Completing the square for H₇⁶⁺ as a capped trigonal antiprism

Nuclei 1–3 (charge 1) are at height z = 0.48, 0.72 from the z axis, at azimuths 0°, 120° and 240°; nuclei 4–6 (charge 1) are at height z = −0.48, 0.72 from the z axis, at azimuths 60°, 180° and 300°; nucleus 7 (charge 1) is at (0,0,1.2). They are held fixed. An electron in ℝ³, at distances r₁, …, r₇ from them, has H = −½Δ − 1/r₁ − … − 1/r₇ in atomic units. We bound its ground energy E from below by an inequality that holds point by point.

Bounds are rounded outwards (lower ones down, upper ones up). Gaps, and the percentages of them closed, come from the printed numbers.

For any real vector field F, ‖∇ψ + Fψ‖² ≥ 0 shows that E is at least the infimum of W = V + ½div F − ½|F|², V being H's potential. With unit vectors uᵢ pointing away from the nuclei, div uᵢ = 2/rᵢ. So F = u₁ + u₂ + u₃ + u₄ + u₅ + u₆ + u₇ cancels V exactly, but reaches |F| = 7 far away and proves only E ≥ −24.5.

The point group C₃v makes the sites within {1–3} and {4–6} equivalent. The distances are
site | to 1 | to 2 | to 3 | to 4 | to 5 | to 6 | to 7
1 | 0 | 1.25 | 1.25 | 1.2 | 1.73 | 1.2 | 1.02
4 | 1.2 | 1.2 | 1.73 | 0 | 1.25 | 1.25 | 1.83
7 | 1.02 | 1.02 | 1.02 | 1.83 | 1.83 | 1.83 | 0

Keep those cusps but let F = Σ fᵢuᵢ weaken with tᵢ = rᵢ/(rᵢ + 1). Then V + ½div F = Σ [(fᵢ − Zᵢ)/rᵢ + ½uᵢ·∇fᵢ], Zᵢ being the charges. Tuning the coefficients, and then searching among round ones nearby, gives
f₁ = 1 − 2.2t₁ − 2.2t₁² + 1.1t₁(t₂+t₃) + 1.7t₁(t₄+t₆) − 0.8t₁t₅ + 0.7t₁t₇,
f₄ = 1 − 1.3t₄ − 2.7t₄² + 0.5t₄(t₁+t₂) − 0.7t₄t₃ + 0.8t₄(t₅+t₆) + 0.6t₄t₇,
f₇ = 1 − 1.2t₇ − 2.2t₇² + 0.2t₇(t₁+t₂+t₃),
and the others by symmetry. Far away every t is 1, so Σ fᵢ = 3×2.1 + 3×(−0.5) + (−1.8) = 3 and W = −4.5. At some nearer points, in floating point, with W from the two rounded columns before it:
point | all tᵢ | all fᵢ | V + ½div F | ½F² | W
centroid | 0.44 0.44 0.44 0.49 0.49 0.49 0.51 | 0.75 0.75 0.75 0.31 0.31 0.31 −0.04 | −5.998 | 0.026 | −6.024
midway 1–7 | 0.34 0.50 0.50 0.59 0.63 0.59 0.34 | 0.97 0.73 0.73 0.02 0.003 0.02 0.44 | −5.149 | 0.643 | −5.792
midway 1–4 | 0.38 0.52 0.58 0.38 0.58 0.52 0.57 | 0.86 0.65 0.69 0.61 0.12 0.24 −0.25 | −5.144 | 0.716 | −5.860
midway 1–2 | 0.38 0.38 0.52 0.51 0.57 0.57 0.45 | 0.86 0.86 0.67 0.26 0.12 0.12 0.14 | −5.584 | 0.333 | −5.917
midway 4–5 | 0.57 0.51 0.57 0.38 0.38 0.52 0.63 | 0.65 0.64 0.65 0.58 0.58 0.23 −0.43 | −5.079 | 0.795 | −5.874
At a nucleus W stays finite, but can depend on the direction of approach: −4.93 ± 0.65 at 1, −5.24 ± 0.44 at 4 and −5.77 ± 0.10 at 7. The lowest value that a search finds is −6.041, at the distances 0.28, 1.5, 1.5, 1.4, 2.0, 1.4, 1.2 from the nuclei. Points prove nothing between them, so interval arithmetic covers space, up to symmetry, with about 70000 boxes, and proves W ≥ −6.05 in all of them and beyond. Hence E ≥ −6.05.

W is concave in the coefficients, so tuning them is a convex problem. The proved floors below come from unrounded coefficients, tuned with a penalty on their size and a margin far away to spare boxes; the last column is the optimum without those, on sample points and uncertified. If ten million boxes give no proof, the penalty is raised, and the table counts only the last try. Gaps are measured from the top of −5.8363 ≤ E ≤ −5.8344, which 14 Sturmian shells give in 1.6 s.
terms in fᵢ | coefficients | E ≥ | gap/(−E) | boxes | time | optimum
tᵢ | 3 | −8.28 | 42% | 2000 | 0.5 s | −8.25
up to tᵢ² | 6 | −7.77 | 33% | 20000 | 0.5 s | −7.70
up to tᵢ⁴ | 12 | −6.42 | 10% | 60000 | 0.9 s | −6.38
up to tᵢ², tᵢtⱼ | 16 | −6 | 2.8% | 200000 | 3.2 s | −5.98
up to tᵢ³, tᵢtⱼ | 19 | −5.917 | 1.4% | 1000000 | 14 s | −5.915
up to tᵢ⁴, tᵢtⱼ, tᵢ²tⱼ, tᵢtⱼ² | 42 | −5.855 | 0.35% | 7000000 | 71 s | −5.849

From the optimum −7.70, two more powers of tᵢ close 71% of the gap, and the products tᵢtⱼ instead close 92%. Leaving out one product and its symmetric partners lowers the optimum −5.98 to −6.02 for t₁t₄ (1.2 apart), but widens the fourth row's optimal gap by under a fifth for t₁t₂ (1.25 apart), t₁t₅ (1.73 apart), t₁t₇ (1.02 apart), t₄t₅ (1.25 apart) or t₄t₇ (1.83 apart).